Levels of the one-dimensional well (1 + 0.5 tanh(x)) sech⁴(x), from integrals of the potential

On the whole line, H = −d²/dx² − g v(x), with v = (1 + 0.5 tanh(x)) sech⁴(x). Write its levels as −κ², with κ₁ > κ₂ > …. Bound κ₁ for g = 0.6, 2, 4.4, 8, 15 and 40, using only integrals of v and its derivatives. Relative errors are in brackets.

Bounds are rounded outwards (lower ones down, upper ones up). Percentages come from the printed numbers.

The Faddeev–Zakharov trace identities say that Σκ = I₁ + m₀, Σκ³ = I₃ − 3m₂, Σκ⁵ = I₅ + 5m₄ and Σκ⁷ = I₇ − 7m₆. The I are the Korteweg–de Vries integrals below, and mₙ = −∫₀^∞ kⁿ ln|t(k)| dk/π, where t is the transmission amplitude. Since |t| ≤ 1, the mₙ are moments of a positive measure, and dropping them gives bounds that alternate in direction.

Here v′ = (1/2 − 4 tanh(x) − 5 tanh²(x)/2) sech⁴(x) and v″ = (−4 − 7 tanh(x) + 20 tanh²(x) + 15 tanh³(x)) sech⁴(x). Over the whole line, and enclosed in interval arithmetic,
∫v = 4/3 ≈ 1.3333333
∫v² = 296/315 ≈ 0.93968254
∫v³ = 640/819 ≈ 0.78144078
∫v⁴ = 84736/122265 ≈ 0.69305198
∫v′² = 2048/1155 ≈ 1.7731602
∫vv′² = 1024/1001 ≈ 1.02297702
∫v″² = 165376/15015 ≈ 11.0140526

I₁ = (1/4)∫gv ≈ 0.33333333g
I₃ = (3/16)∫g²v² ≈ 0.17619048g²
I₅ = (5/32)∫(g³v³ − g²v′²/2) ≈ 0.12210012g³ − 0.13852814g²
I₇ = (35/256)∫(g⁴v⁴ − 2g³vv′² + g²v″²/5) ≈ 0.094753200g⁴ − 0.27972028g³ + 0.30116550g²

For g ≤ 4.4 there is exactly one level: I₁ > 0 requires one, a wall at x = 0.1 removes at most one, and a validated node count finds none on either side of it. So κ₁ lies above I₁ and I₅^(1/5) (if I₅ > 0), and below I₃^(1/3) and I₇^(1/7). Cauchy–Schwarz does better: m₂² ≤ m₀m₄ raises the lower bound, and m₄² ≤ m₂m₆ lowers the upper one. Errors are measured from the middle of the node count's interval.
- g = 0.6: the four integrals are about 0.200000, 0.0634286, −0.0234965 and 0.0602800. So κ₁ is above 0.200 (40%), and below 0.399 (20%) and 0.670 (102%). Cauchy–Schwarz leaves 0.251 (24%) to 0.370 (12%), and node counting gives 0.3316 < κ₁ < 0.3317.
- g = 2: the four integrals are about 0.666667, 0.704762, 0.422688 and 0.482951. So κ₁ is above 0.666 (23%) and 0.841 (2.7%), and below 0.890 (2.9%) and 0.902 (4.3%). Cauchy–Schwarz leaves 0.850 (1.7%) to 0.8701 (0.62%), and node counting gives 0.86477 < κ₁ < 0.86478.
- g = 4.4: the four integrals are about 1.46667, 3.41105, 7.71907 and 17.5173. So κ₁ is above 1.466 (2.6%) and 1.50491 (0.0099%), and below 1.50533 (0.018%) and 1.50536 (0.020%). Cauchy–Schwarz leaves 1.50492 (0.0092%) to 1.505128 (0.0046%), and node counting gives 1.505058 < κ₁ < 1.505060.

With any number of levels, κ₁³ ≤ I₃, κ₁⁷ ≤ I₇ and κ₁² ≥ I₅/I₃. If κ₁³ has to exceed I₃/2, then κ₁⁵ + (I₃ − κ₁³)^(5/3) ≥ I₅ is stronger.
- g = 8: the four integrals are about 2.66667, 11.2762, 53.6495 and 264.167. So κ₁ is below 2.243 (1.1%) and 2.21811 (0.020%), and above 2.181 (1.7%) and 2.2159 (0.079%). As I₁ exceeds the best upper bound, there are at least two levels. Node counting gives 2.217655 < κ₁ < 2.217656, and numerically κ ≈ 2.218 and 0.6618, whose cubes make up 99% of I₃.
- g = 15: the four integrals are about 5.000000, 39.64286, 380.9191 and 3920.587. So κ₁ is below 3.41 (4.7%) and 3.2609 (0.17%), and above 3.09 (5.1%) and 3.255352 (0.0026%). As I₁ exceeds the best upper bound, there are at least two levels. Node counting gives 3.255436 < κ₁ < 3.255437, and numerically κ ≈ 3.25544, 1.72559 and 0.0393732, whose cubes make up all but at most 0.01% of I₃.
- g = 40: the four integrals are about 13.3333, 281.905, 7592.76 and 225148. So κ₁ is below 6.56 (15%) and 5.817 (1.7%), and above 5.18 (9.4%). As I₁ exceeds twice the best upper bound, there are at least three levels. Node counting gives 5.7205 < κ₁ < 5.7206, and numerically κ ≈ 5.72055, 4.21786, 2.65083 and 0.978779, whose cubes make up 99.96% of I₃.